Barta's bound for the Heisenberg model on a 16-site fragment of the honeycomb lattice

For 16 spins 1/2, H = Σ Sᵢ·Sⱼ over 17 bonds: 1–5, 2–6, 3–4, 3–7, 4–8, 5–6, 5–9, 6–10, 7–11, 8–9, 8–12, 9–13, 10–14, 11–12, 13–14, 13–15, 14–16. Bound the lowest energy E with total Sᶻ = 0, and the step from E to the lowest energy with Sᶻ = 1.

Bounds are rounded outwards (lower ones down, upper ones up) unless marked “about”. Errors and the step's range come from the printed bounds.

Rotating the sublattice {1,4,6,7,9,12,14,15} by π about z (Marshall) makes every exchange element −1/2, so E ≥ min Hψ/ψ for any ψ > 0 on the 12,870 configurations with 8 spins down. By Lieb–Mattis the ground state has spin (8 − 8)/2 = 0, so E is its energy. If a counts antiparallel bonds, ψ = 1 has Hψ/ψ = 4.25 − a. As a is at most 17 and averages 17×2×8×8/(16×15) = 136/15, −12.75 ≤ E ≤ −4.816.

Take ψ = tᵃ with t = 1.35. Exchanging an antiparallel bond's spins adds −½t^(the change in a) to the diagonal energy. The worst configuration at each a:
a | configurations | down spins of the worst | Hψ/ψ
17 | 2 | {1,4,6,7,9,12,14,15} | −4.25 − ½(8t⁻² + 4t⁻³ + 5t⁻⁴) ≥ −8.011
16 | 2 | {1,3,6,8,9,11,14,15} | −3.75 − ½(2t⁻¹ + 10t⁻² + 2t⁻³ + 2t⁻⁴) ≥ −7.942
15 | 32 | {1,4,6,7,9,12,13,14} | −3.25 − ½(t² + 1 + t⁻¹ + 8t⁻² + 3t⁻³ + t⁻⁴) ≥ −7.987
14 | 116 | {2,4,5,7,10,12,13,14} | −2.75 − ½(t² + 2 + 3t⁻¹ + 7t⁻² + t⁻⁴) ≥ −7.844
13 | 378 | {1,2,3,8,10,11,13,14} | −2.25 − ½(2t² + t + 3 + 5t⁻² + 2t⁻³) ≥ −8.026
12 | 860 | {1,2,3,8,9,11,13,14} | −1.75 − ½(3t² + t + 2 + 2t⁻¹ + 4t⁻²) ≥ −7.997
11 | 1716 | {1,2,4,7,9,11,13,14} | −1.25 − ½(3t² + t + 5 + t⁻¹ + t⁻²) ≥ −7.804
10 | 2268 | {1,2,4,7,8,9,13,14} | −0.75 − ½(t³ + 3t² + t + 4 + t⁻²) ≥ −7.664
9 | 2474 | {2,4,7,8,9,10,13,14} | −0.25 − ½(t⁴ + t³ + 2t² + t + 3 + t⁻²) ≥ −7.413
8 | 2152 | {1,3,4,5,6,10,11,15} | 0.25 − ½(t⁴ + 2t³ + 2t² + 2 + t⁻²) ≥ −6.968
7 | 1548 | {1,3,5,7,9,11,13,14} | 0.75 − ½(2t⁴ + 3t² + t + 1) ≥ −6.481
6 | 928 | {2,3,4,6,8,10,12,15} | 1.25 − ½(2t⁴ + t³ + 3t²) ≥ −6.036
5 | 298 | {1,3,5,7,9,11,13,15} | 1.75 − ½(3t⁴ + 2t²) ≥ −5.055
4 | 64 | {1,3,4,5,8,9,13,15} | 2.25 − ½(2t⁴ + t³ + t²) ≥ −3.213
3 | 32 | {1,2,3,4,7,8,11,12} | 2.75 − ½(t⁴ + 2t²) ≥ −0.734
So E ≥ −8.026. Raising t worsens the row a = 13, and lowering it a = 17. Numerically, those values of a hold 21% and 8.4% of the true state's weight.

For comparison, H is the sum of the stars of 1, 2 and 3 bonds around {1,4,6,7,9,12,14,15}, with the minima −(1 + 2)/4, −(2 + 2)/4 and −(3 + 2)/4, so E ≥ −2×0.75 − 3×1 − 3×1.25 = −8.25.

The eigenvector certifies −7.10759 ≤ E ≤ −7.10758. Barta's and Rayleigh's bounds, each optimized, with parameters counted after symmetry and errors relative to that upper end:
  tᵃ (1 parameter): −8.026 (13%) and −6.710 (5.6%)
  a factor per bond (9 parameters, 0.1 s): −7.599 (6.9%) and −6.865 (3.4%)
  + pairs at distance 2 (23 parameters, 0.2 s): −7.520 (5.8%) and −6.939 (2.4%)
  + all pairs (48 parameters, 0.8 s): −7.319 (3.0%) and −7.083 (0.35%)
Rayleigh's best t is about 1.598, and at its unrounded value Barta's bound is about −11.2.

With 7 spins down, such functions give [−7.241, −6.944]. So by them alone the singlet–triplet gap lies between −7.241 + 7.083 = −0.158 and −6.944 + 7.319 = 0.375, which doesn't even show its sign. That sector's eigenvector certifies [−6.98129, −6.98128], and the two eigenvectors narrow the difference to [0.12629, 0.12631].